Temple and Schur bounds for Cu₃Cr₂ as a 5-site fragment of the triangular lattice

Sites 1, 3 are Cr³⁺ (s = 3/2); sites 2, 4, 5 are Cu²⁺ (s = 1/2). H = Σ J Sᵢ·Sⱼ over 6 bonds (model values, cm⁻¹):
J = 20 on 1–2, 2–3, 3–4, 3–5
J = 10 on 2–4
J = 9 on 4–5
Bound E(S), the lowest energy of total spin S, and find the ground state's spin.

Bounds are rounded outwards (lower ones down, upper ones up), and the squared elements w and the terms of Schur's sum are rounded up. Errors and differences come from the printed numbers.

With S(…) summing spins, H is H₀ = 9 S₄·S₅ + 20 S₃·S(4,5) + 20 S(1,3,4,5)·S₂ plus V = −10 S₂·S₄ − 20 S₂·S₅. If S(4,5), S(3,4,5) and S(1,3,4,5) have spins a, b and c, H₀ has Kambe's levels ε = −5.5 a(a+1) + 10 b(b+1) − 10 c(c+1) + 10 S(S+1) − 51.75. Piece by piece,
  −10 S₂·S₄ ≥ −10×(1/2)×(1/2) = −2.5
  −20 S₂·S₅ ≥ −20×(1/2)×(1/2) = −5
So V ≥ −2.5 − 5 = −7.5.

By Weyl, a sector's nth level is at least its nth ε − 7.5; ρ is this bound for n = 2. Its first Kambe state has ⟨H⟩ = η ≥ E, where each bond of V adds J × projection factors × the dot product of the groups it joins. V's squared elements w to other states follow from 6j symbols, and only nonzero ones are listed. Temple gives E ≥ η − Σw/(ρ − η) if η < ρ. The Schur complement gives E ≥ L if L < ρ and Σ w/(ε − 7.5 − L) ≤ η − L.

S = 3/2, 8 multiplets: (a, b, c) = (1, 1/2, 2) at ε = −77.75, (1, 3/2, 2) at −47.75, (1, 1/2, 1) at −37.75, (0, 3/2, 2) at −36.75, …
  η = −77.75 − 10×(−1/12)×(−3/2) − 20×(−1/12)×(−3/2) = −81.5, and ρ = −55.25.
  To (1, 3/2, 2) at −47.75: w = (−10 − 20)²×5/128 < 35.16
  To (1, 1/2, 1) at −37.75: w = (−10 − 20)²×5/192 < 23.44
  To (0, 3/2, 2) at −36.75: w = (−10 + 20)²×3/128 < 2.344
  To (1, 3/2, 1) at −7.75: w = (−10 − 20)²×5/384 < 11.72
  To (0, 3/2, 1) at 3.25: w = (−10 + 20)²×1/128 < 0.7813
  Temple: E ≥ −81.5 − 73.4453/26.25 ≥ −84.30.
  Schur: L = −83.6 works, as 35.16/28.35 + 23.44/38.35 + 2.344/39.35 + 11.72/68.35 + 0.7813/79.35 ≤ 1.241 + 0.612 + 0.06 + 0.172 + 0.01 = 2.095 ≤ 2.1.

S = 1/2, 6 multiplets: (a, b, c) = (1, 1/2, 1) at ε = −67.75, (1, 3/2, 1) at −37.75, (0, 3/2, 1) at −26.75, (1, 3/2, 0) at −17.75, …
  η = −67.75 − 10×(1/12)×(−1) − 20×(1/12)×(−1) = −65.25, and ρ = −45.25.
  To (1, 3/2, 1) at −37.75: w = (−10 − 20)²×25/288 = 78.125
  To (0, 3/2, 1) at −26.75: w = (−10 + 20)²×5/96 < 5.209
  To (1, 3/2, 0) at −17.75: w = (−10 − 20)²×5/96 = 46.875
  To (0, 3/2, 0) at −6.75: w = (−10 + 20)²×1/32 = 3.125
  Temple: E ≥ −65.25 − 133.334/20 ≥ −71.92.
  Schur: L = −69.71 works, as 78.125/24.46 + 5.209/35.46 + 46.875/44.46 + 3.125/55.46 ≤ 3.194 + 0.147 + 1.055 + 0.057 = 4.453 ≤ 4.46.

S = 5/2, 7 multiplets: (a, b, c) = (1, 3/2, 3) at ε = −57.75, (0, 3/2, 3) at −46.75, (1, 1/2, 2) at −27.75, (1, 5/2, 3) at −7.75, …
  η = −57.75 − 10×(1/15)×(−2) − 20×(1/15)×(−2) = −53.75, and ρ = −54.25.
  To (0, 3/2, 3) at −46.75: w = (−10 + 20)²×1/15 < 6.667
  To (1, 1/2, 2) at −27.75: w = (−10 − 20)²×35/288 < 109.4
  To (1, 5/2, 3) at −7.75: w = (−10 − 20)²×1/100 = 9
  To (1, 3/2, 2) at 2.25: w = (−10 − 20)²×7/900 = 7
  To (0, 3/2, 2) at 13.25: w = (−10 + 20)²×7/240 < 2.917
  To (1, 5/2, 2) at 52.25: w = (−10 − 20)²×1/800 = 1.125
  Temple fails, as η ≥ ρ.
  Schur: L = −59.8 works, as 6.667/5.55 + 109.4/24.55 + 9/44.55 + 7/54.55 + 2.917/65.55 + 1.125/104.55 ≤ 1.202 + 4.457 + 0.203 + 0.129 + 0.045 + 0.011 = 6.047 ≤ 6.05.

Diagonalization certifies −82.85389 ≤ E(3/2) ≤ −82.85388. Errors from that upper end, relative to η − E ≈ −81.5 + 82.85388 = 1.35388, with Schur and Ritz keeping the lowest Kambe states exactly:
  Weyl: ≥ −85.25 (177%)
  Temple: ≥ −84.30 (107%)
  1 state: ≥ −83.6 (55%), ≤ −81.5 (100%)
  2 states: ≥ −82.97 (8.6%), ≤ −82.43 (31%)
  3 states: ≥ −82.875 (1.6%), ≤ −82.74 (8.4%)
  5 states: ≥ −82.85424 (0.027%), ≤ −82.8499 (0.29%)
  7 states: ≥ −82.85389 (<0.01%), ≤ −82.85380 (<0.01%)
Second-order perturbation theory, −81.5 − 35.16/30 − 23.44/40 − 2.344/41 − 11.72/70 − 0.7813/81 ≈ −83.49, is too low by 47% of η − E.

For other spins Weyl gives E(7/2) ≥ −25.25 from (1, 5/2, 4), E(9/2) ≥ 64.75 from (1, 5/2, 4). So S = 3/2 is lowest, by between −69.71 + 82.85388 = 13.14388 and −65.25 + 82.85389 = 17.60389 cm⁻¹.